The saturation field of the spin-½ Heisenberg cross-coupled ladder

Each cell n ∈ ℤ has spins aₙ and bₙ of length ½ (ħ = 1), and

H = H₀ − h Sᶻ_total, with H₀ = Σₙ [−aₙ·aₙ₊₁ − bₙ·bₙ₊₁ + aₙ·bₙ + 0.5 (aₙ·bₙ₊₁ + bₙ·aₙ₊₁)].

Bracket h_sat, the least h at which the polarized state is a ground state.

Upper bounds are rounded up, after adding a tiny safety margin.

The polarized state has ⟨H₀⟩ = −2 × 1/4 + 1/4 + 2 × 0.5 × 1/4 = 0 per cell. A magnon (one spin lowered by a step) of momentum k costs an eigenvalue of h + T, where the Hermitian matrix T has

T_aa = −cos k, T_bb = −cos k, T_ab = 0.5 + 0.5 cos k.

With u = cos k, det(h + T) = (h − 0.5u + 0.5)(h − 1.5u − 0.5). This is h(h − 2) at k = 0 and (h + 1)² at k = π. Over all k, the largest root in h occurs at k = 0. Below it a magnon lowers the energy, so h_sat ≥ h₁ = 2, where det(h + T) = 0.75(u − 5)(u − 1).

For each spin let ν = ½ − Sᶻ and β = S⁺. Then, summing the quadratic form over sites, H = const + β†(h + T)β + V, with

V = Σₙ [−ν(aₙ)ν(aₙ₊₁) − ν(bₙ)ν(bₙ₊₁) + ν(aₙ)ν(bₙ) + 0.5 [ν(aₙ)ν(bₙ₊₁) + ν(bₙ)ν(aₙ₊₁)]].

At h = 2, with |A|² = A†A, β†(h + T)β = Σₙ [(1/2) |a⁺ₙ − a⁺ₙ₊₁|² + (1/2) |b⁺ₙ − b⁺ₙ₊₁|² + (1/2) |a⁺ₙ + b⁺ₙ|² + (1/4) |a⁺ₙ + b⁺ₙ₊₁|² + (1/4) |b⁺ₙ + a⁺ₙ₊₁|²]. Magnons attract through ν(aₙ)ν(aₙ₊₁) and ν(bₙ)ν(bₙ₊₁), so h₁ might not suffice.

From above, H is the sum of the translates of

K = −a₁·a₂ − b₁·b₂ + (1/2) (a₁·b₁ + a₂·b₂ + a₁·b₂ + b₁·a₂) − h[(1/2) (aᶻ₁ + aᶻ₂ + bᶻ₁ + bᶻ₂)],

whose polarized state lies below all its states with 1, 2, 3 and 4 magnons beyond h ≈ 2.00000, 1.500, 0.667 and 0.000, so h_sat ≤ 2.00001.

So 2 ≤ h_sat ≤ 2.00001, which is within 0.00001 of h₁.

With coupling g on aₙ·bₙ₊₁ + bₙ·aₙ₊₁, the cluster a₁…b₃ confirms each h₁ as h_sat to 0.00001:

g | h₁ | reached at
0.25 | 1.5 | k = 0
0.75 | 2.5 | k = 0
1 | 3 | k = 0
1.5 | 4 | k = 0
2 | 5 | k = 0